The order of the low levels of LiHeH⁴⁺ (equilateral triangle, R = 2 bohr)

Two electrons move in the continuum around fixed nuclei: Li, He and H form an equilateral triangle of side R, where R = 2. In atomic units Ĥ = h₁ + h₂ + 1/r₁₂, with h = −∇²/2 − 3/r_Li − 2/r_He − 1/r_H. Energies omit the nuclear repulsion, 2/2 + 3/2 + 6/2 = 5.5. The point group is Cs, with Li at (0.88, 0, 0), He at (−1.01, 0.65, 0) and H at (−0.63, −1.31, 0). Levels are numbered 1¹A′, 2¹A′, … in each sector. How much of their order can be proved?

Bounds are rounded outwards (lower ones down, upper ones up). Gaps come from the printed numbers.

The states of h below −0.94 are counted by the eigenvalues above 1 of its Birman–Schwinger kernel. Expanding that in 1950 Sturmians, with a bound on the rest, shows that eigenvalue number 28 is at most 0.968, so there are only 27: 18×a′ + 9×a″. Gaussian orbitals |i⟩ approximate those, and 6×a′ + 2×a″ more allow for correlation. Bounds on their residuals prove h ≥ Σ eᵢ|i⟩⟨i| − 0.94(1 − P), where P projects on all 35. These are the main ones used below, with their radius about the centre of charge, their mean inverse distance from each kind of centre (which shows where they sit) and their e:

orbital | √⟨r²⟩ | ⟨1/r_Li⟩ | ⟨1/r_He⟩ | ⟨1/r_H⟩ | e
1a′ | 1.02 | 2.98 | 0.51 | 0.51 | −6.020
2a′ | 1.32 | 0.61 | 1.93 | 0.55 | −4.055
3a′ | 1.53 | 0.69 | 0.66 | 1.12 | −2.930
1a″ | 1.62 | 0.78 | 0.56 | 0.50 | −2.550
4a′ | 1.6 | 0.86 | 0.83 | 0.45 | −2.378
5a′ | 2.2 | 0.80 | 0.41 | 0.41 | −2.202
6a′ | 2.0 | 0.67 | 0.53 | 0.71 | −2.028

Without repulsion a configuration has its bare energy, the sum of its e. A state with an electron outside P is only known to lie above −6.020 − 0.94 = −6.960, a ceiling on every bound from these orbitals. Bazley's projection restores part of the repulsion: by Cauchy–Schwarz, 1/r₁₂ is at least the operator that is (Q r₁₂ Q)⁻¹ on a set Q of configurations and 0 elsewhere, so that replacement lowers every level. Here Q holds all 1225 products, and the true Ĥ in the same space gives upper bounds (32 s). Each gap is relative to the level's distance below the one-electron ion at −6.015.

level | leading configuration (uncertified) | its bare energy | lower | upper | gap
1¹A′ | (1a′)² 93% | −6.020 − 6.020 = −12.040 | −10.493 | −10.341 | 3.5%
1³A′ | 1a′ 2a′ over 99% | −6.020 − 4.055 = −10.075 | −9.541 | −9.522 | 0.54%
2¹A′ | 1a′ 2a′ 94% | −6.020 − 4.055 = −10.075 | −9.487 | −9.447 | 1.2%
2³A′ | 1a′ 3a′ 97% | −6.020 − 2.930 = −8.950 | −8.372 | −8.354 | 0.77%
3¹A′ | 1a′ 3a′ 93% | −6.020 − 2.930 = −8.950 | −8.334 | −8.304 | 1.3%
1³A″ | 1a′ 1a″ 94% | −6.020 − 2.550 = −8.570 | −7.936 | −7.918 | 0.95%
1¹A″ | 1a′ 1a″ 89% | −6.020 − 2.550 = −8.570 | −7.897 | −7.867 | 1.6%
3³A′ | 1a′ 4a′ 86% | −6.020 − 2.378 = −8.398 | −7.752 | −7.728 | 1.4%
4¹A′ | 1a′ 4a′ 76% | −6.020 − 2.378 = −8.398 | −7.676 | −7.622 | 3.4%
4³A′ | 1a′ 5a′ 83% | −6.020 − 2.202 = −8.222 | −7.626 | −7.604 | 1.4%
5¹A′ | 1a′ 5a′ 65% | −6.020 − 2.202 = −8.222 | −7.581 | −7.544 | 2.4%
5³A′ | 1a′ 6a′ 83% | −6.020 − 2.028 = −8.048 | −7.521 | −7.498 | 1.6%

The same calculation puts every other level at −7.486 or above, so exactly 6·1 + 6·3 = 24 states lie lower, counting each level's spin and spatial degeneracy. The proved order is 1¹A′ < 1³A′ < 2¹A′ < 2³A′ < 3¹A′ < 1³A″ < 1¹A″ < 3³A′ < {4¹A′, 4³A′} < 5¹A′ < 5³A′, with overlapping enclosures in braces.

Separate Temple–Lehmann bounds with correlated Gaussians narrow 1¹A′ to [−10.3524870, −10.3524236], 1³A′ to [−9.5238791, −9.5238099], 2¹A′ to [−9.45076, −9.45053] and 1³A″ to [−7.921558, −7.920740].

Where one configuration makes up at least half of both a triplet and a singlet of the same symmetry, the best of these enclosures test Hund's rule. The means are those of the pure configuration in each spin:

configuration | levels | ⟨r₁₂⟩ | ⟨1/r₁₂⟩ | singlet − triplet | lower level
1a′ 2a′ | 1³A′, 2¹A′ | 1.99, 1.94 | 0.553, 0.618 | [0.0730499, 0.0733491] | triplet
1a′ 3a′ | 2³A′, 3¹A′ | 1.86, 1.80 | 0.621, 0.703 | [0.020, 0.068] | triplet
1a′ 1a″ | 1³A″, 1¹A″ | 1.70, 1.60 | 0.702, 0.811 | [0.023740, 0.054558] | triplet
1a′ 4a′ | 3³A′, 4¹A′ | 1.72, 1.62 | 0.717, 0.872 | [0.052, 0.130] | triplet
1a′ 5a′ | 4³A′, 5¹A′ | 1.83, 1.77 | 0.657, 0.785 | [0.023, 0.082] | triplet